Rydberg blockade on a king's graph with vacancies (12 atoms), at detuning Δ = 0

12 atoms sit on a square grid of spacing 1 (dots are empty):
  .  .  1  2
  .  .  3  4
  5  6  7  8
  9 10 11 12
A radius of 1.6 blockades 27 pairs. No such pair may be doubly excited. In units of half the Rabi frequency, H = −Σ σˣᵢ − Δk on the allowed configurations, where k counts excited atoms and Δ = 0. Bound the lowest energy E₀.

Bounds, including those on Hψ/ψ, ⟨k⟩ and the cliques' levels, are rounded outwards (lower ones down, upper ones up). Widths come from the printed bounds.

Keeping the blockade only inside the cliques {1,2,3,4}, {5,6,9,10}, {7,8,11,12} enlarges the space, which can only lower the energy. Each clique is then a superatom whose drive grows as √size, with lowest level −√4 = −2, so E₀ ≥ −3×2 = −6.

Off-diagonal elements are ≤ 0, so E₀ ≥ min Hψ/ψ for any ψ > 0 (Barta). The N(k) configurations with k excitations leave at most F(k) atoms free to be excited. Take ψ = 0.5ᵏ. Then Hψ/ψ (last column) is lowest for an excited set that leaves the most free:
k | N | such a set | its free atoms | F | −k/0.5 − 0.5F ≥
0 | 1 | {} | {1…12} | 12 | −6
1 | 12 | {1} | {5…12} | 8 | −6
2 | 39 | {1,5} | {7,8,11,12} | 4 | −6
3 | 35 | {1,5,7} | {} | 0 | −6
So this ψ gives E₀ ≥ −6.00. From above, ψ = 0.5ᵏ weights the rows by N×0.25ᵏ ≈ 1, 3, 2.44, 0.547. The unrounded weights give ⟨k⟩ ≥ 1.362, so E₀ ≤ −(2/0.5)⟨k⟩ ≤ −5.44.

Now let ψ be any function of k. Barta gives E₀ ≥ −6 if every ratio r(k) = ψ(k+1)/ψ(k) has F(k)r(k) ≤ 6 − k/r(k−1). Rounding each down:
  r(0) = 6/12 → 0.5
  r(1) = (6 − 1/0.5)/8 → 0.5
  r(2) = (6 − 2/0.5)/4 → 0.5
and finally 6 − 3/0.5 ≈ 0 ≥ 0. This is a tridiagonal eigenproblem with squared off-diagonals (k+1)F(k) = 12, 16, 12. Rayleigh's upper bound replaces F(k) by its mean (k+1)N(k+1)/N(k), giving 12, 2²×39/12 ≈ 13.0, 3²×35/39 ≈ 8.08.

Barta's and Rayleigh's bounds, each optimized separately, with parameters counted after symmetry and widths relative to the 5.5521 that driving provably gains:
  ψ(k), from the two tridiagonal eigenvalues (3 parameters): [−6.0000, −5.4614], 9.7%
  a factor per excited atom (6 parameters): [−6.0000, −5.5382], 8.3%
  × a function of k (8 parameters): [−5.8331, −5.5409], 5.3%
  × a factor per free atom (12 parameters): [−5.6047, −5.5518], 0.95%
  × pair factors at distance 2 in the blockade graph (19 parameters): [−5.5833, −5.5519], 0.57%
  eigenvector (all 87 configurations): [−5.5522, −5.5521]

Elsewhere ψ(k) gives [−2.49, −2.37] at Δ = −4, [−9.71, −8.99] at Δ = 2 and [−60.60, −60.40] at Δ = 20. For large Δ the ends approach −3Δ − 12/Δ and −3Δ − 8.08/Δ.